²⁰Ne in the d5/2–s1/2–d3/2 shell model with a Gaussian force

²⁰Ne is modelled as two protons and two neutrons outside an inert ¹⁶O core, in the finite basis of the orbits 0d5/2, 1s1/2 and 0d3/2 at ε = 0, 0.9 and 5.1 MeV. They interact only through the force v exp(−r₁₂²/b²), for oscillator orbitals of length b, with v = −30, −30, 0 and 0 MeV in triplet-even, singlet-even, triplet-odd and singlet-odd states. Bound the ground-state energy E, the lowest of 640 levels.

Bounds are rounded outwards (lower ones down, upper ones up). Gaps come from the printed numbers, and each set of other percentages is rounded to sum to 100%, counting any unlisted rest.

Diagonal elements of the interaction V, in MeV:
d5/2–d5/2, J = 0…5: −2.48, −1.45, −0.89, −1.20, −0.47, −2.35
d5/2–s1/2, J = 2, 3: −0.93, −2.32 (T = 0) and −1.39, 0 (T = 1)
d5/2–d3/2, J = 1…4: −3.16, −1.85, −1.04, −2.35 (T = 0) and 0, −0.44, 0, −1.88 (T = 1)
s1/2–s1/2, J = 0, 1: −2.44, −2.44
s1/2–d3/2, J = 1, 2: −2.32, −1.39 (T = 0) and 0, −0.93 (T = 1)
d3/2–d3/2, J = 0…3: −1.65, −1.37, −0.52, −1.97
Between J = 0 pairs in d5/2, s1/2, d3/2, V ≈ [−2.48, −0.80, −2.03; −0.80, −2.44, −0.66; −2.03, −0.66, −1.65].

Average over all determinants of protons (d5/2)², neutrons (d5/2)². Pair counts times means of the unrounded V, isospin 0 then 1, are (7/3)·(−1.839) + (11/3)·(−0.744) for d5/2–d5/2. With Σε = 0, this centroid gives E ≤ −7.01.

H is the sum over 6 pairs of V + (ε₁ + ε₂)/3, whose lowest eigenvalues, with their (J, T), are at least −3.798 (0, 1), −3.592 (1, 0), −2.809 (3, 0) and −2.361 (2, 1). So E ≥ 6·(−3.798) ≥ −22.79. By Yang's bound one pair state holds at most 4·22/(2·24) = 11/6 pairs, so filling the multiplets gives E ≥ (11/2)·(−3.798) + (1/2)·(−3.592) ≥ −22.69.

Minimizing ⟨H⟩ over two-body density matrices that obey necessary conditions gives a lower bound. Coupled to good angular momentum, the matrix has 63 entries. D, Q and G require ⟨O†O⟩ ≥ 0 for O = aa, a†a† and a†a, and T1 and T2 require ⟨O†O + OO†⟩ ≥ 0 for a†a†a† and a†a†a, in blocks labelled by the rank and isospin of O. Where a row's optimum clearly violates a block not yet imposed, one is named.
conditions | blocks, largest size | E ≥ | gap | violated eigenvalue | time
D | 10, 5 | −22.79 | 63% | G(1, 0): −0.45 | 20 ms
DQ | 20, 5 | −22.79 | 63% | G(1, 0): −0.45 | 40 ms
DG | 22, 8 | −17.44 | 7.4% | T2(1/2, 1/2): −0.039 | 60 ms
DQG | 32, 8 | −17.44 | 7.4% | T2(1/2, 1/2): −0.039 | 70 ms
+T1 | 45, 22 | −17.44 | 7.4% | T2(1/2, 1/2): −0.039 | 0.2 s
+T2 | 60, 66 | −16.90 | 1.9% | – | 0.8 s
From above, Hartree–Fock (70 ms) gives −14.38 and diagonalization (640 states, 20 ms) gives −16.72. So −16.90 ≤ E ≤ −16.72 MeV, with the lower bound from the +T2 row, whose own certificate isn't printed. Gaps to that upper bound are shares of 9.71 MeV, the trial state's gain below the centroid.

In the trial state, the DQG certificate's squares make up its gap of 0.72 MeV (G 74%, D 26%). Of its 12 G blocks, these matter most. Listed, from unrounded values, are the lowest eigenvalue at the DQ optimum, the MeV lost if the block is dropped, its squares' value in the trial state, and the main transitions in its leading square.
block | eigenvalue | loss | value | transitions
(1, 0) | −0.45 | 1.2 | 0.01 | 39% d3/2→d3/2, 34% d3/2→d5/2, 20% d5/2→d5/2
(2, 0) | −0.43 | 0.25 | 0.34 | 36% d5/2→s1/2, 33% s1/2→d5/2, 16% d3/2→d5/2
(0, 1) | 0.12 | 0.19 | <0.001 | 47% d5/2→d5/2, 36% d3/2→d3/2, 17% s1/2→s1/2
(3, 0) | −0.45 | 0.029 | 0.16 | 54% d3/2→d5/2, 13% d3/2→d3/2, 11% d5/2→d5/2
(1, 1) | 0.00 | 0.021 | 0.01 | 53% d3/2→d5/2, 20% d5/2→d5/2, 13% s1/2→s1/2

The orbits' occupations (uncertified), and the number of pairs in the fullest J = 0 isotriplet, with I the total spin:
optimum | d5/2 | s1/2 | d3/2 | pairs | ⟨I²⟩
DQ | 2.68 | 0.82 | 0.50 | 6.00 | −51.9
DQG | 2.67 | 0.99 | 0.34 | 2.09 | 0.2
+T1 | 2.67 | 0.99 | 0.34 | 2.09 | 0.2
+T2 | 2.54 | 1.09 | 0.36 | 1.40 | 0.1
Hartree–Fock | 2.43 | 1.20 | 0.36 | 0.65 | 15.0
diagonalization | 2.49 | 1.15 | 0.36 | 1.34 | 0

With ⟨H⟩ ≤ −16.72 added, the last rung proves that the lowest state has, on average, 2.05 to 3.01 nucleons in d5/2, 0.64 to 1.60 in s1/2 and 0.21 to 0.56 in d3/2. So d5/2 holds at least 0.99 fewer than the 4 of simple filling.